The saturation field of a spin-(½, 1, ½) Heisenberg strip with three sites, two triangles and one square per cell

Each cell n ∈ ℤ has spins aₙ, bₙ and cₙ of lengths ½, 1 and ½ (ħ = 1), and

H = H₀ − h Sᶻ_total, with H₀ = Σₙ [−0.75 (aₙ·bₙ + bₙ·cₙ₊₁) + aₙ·cₙ + 0.25 (aₙ·aₙ₊₁ + cₙ·bₙ₊₁) + cₙ·aₙ₊₁].

Bracket h_sat, the least h at which the polarized state is a ground state.

Bounds are rounded outwards (lower ones down, upper ones up), but values after ≈ are rounded to the nearest.

The polarized state has ⟨H₀⟩ = −2 × 0.75 × 1/2 + 2 × 1/4 + 0.25 × 1/4 + 0.25 × 1/2 = −0.0625 per cell. A magnon (one spin lowered by a step) of momentum k costs an eigenvalue of h + T, where the Hermitian matrix T has

T_aa = −0.5 + 0.25 cos k, T_bb = 0.625, T_cc = −0.5, T_ab = −0.375√2, T_ac = 0.5 (1 + e^(−ik)), T_bc = √2 (−0.375 e^(ik) + 0.125 e^(−ik)).

With u = cos k, det(h + T) = h³ + 0.25uh² − 0.375h² + 0.375u²h − (15/32)uh − (53/32)h + (3/32)u³ + 0.375u² − (21/64)u − 9/64. This is h(h² − 0.125h − 1.75) at k = 0 and h³ − 0.625h² − 0.8125h + 15/32 at k = π. Over all k, the largest root in h occurs at k ≈ 0.425π. Below it a magnon lowers the energy, so h_sat ≥ h₁ ≈ 1.53587.

For each spin let ν = s − Sᶻ and β = S⁺/√(2s). Then, summing the quadratic form over sites, H = const + β†(h + T)β + V, with

V = Σₙ [−0.75 [ν(aₙ)ν(bₙ) + ν(bₙ)ν(cₙ₊₁)] + ν(aₙ)ν(cₙ) + 0.25 [ν(aₙ)ν(aₙ₊₁) + ν(cₙ)ν(bₙ₊₁)] + ν(cₙ)ν(aₙ₊₁) + (h + 0.625) ν(bₙ)(ν(bₙ) − 1)/2].

Magnons attract through ν(aₙ)ν(bₙ) and ν(bₙ)ν(cₙ₊₁), so h₁ might not suffice.

From above, H is the sum of the translates of

K = −(3/4) (a₂·b₂ + b₁·c₂) + a₂·c₂ + (1/4) (a₂·a₃ + c₁·b₂) + (1/2) (c₁·a₂ + c₂·a₃) − h[(1/2) (aᶻ₂ + aᶻ₃ + bᶻ₁ + bᶻ₂ + cᶻ₁ + cᶻ₂)],

whose polarized state lies below all its states with 1, 2, 3 and 4 magnons beyond h ≈ 1.905004, 1.411, 1.059 and 0.830 respectively (no larger number needs more than the highest of these), so h_sat ≤ 1.906. Adding to K the best terms that cancel between translates gives 1.53588.

So 1.53587 ≤ h_sat ≤ 1.53588, which is within 0.00001 of h₁. The upper bound comes from K with the best terms added, by a separate certificate that is not printed.

With coupling g on aₙ·aₙ₊₁ + cₙ·bₙ₊₁, the cluster b₁…c₃ confirms each h₁ as h_sat to 0.00001:

g | h₁ | reached at
0.125 | 1.3935 | k ≈ 0.375π
0.375 | 1.6876 | k ≈ 0.457π
0.5 | 1.8448 | k ≈ 0.479π
0.75 | 2.1697 | k ≈ 0.510π
1 | 2.5036 | k ≈ 0.532π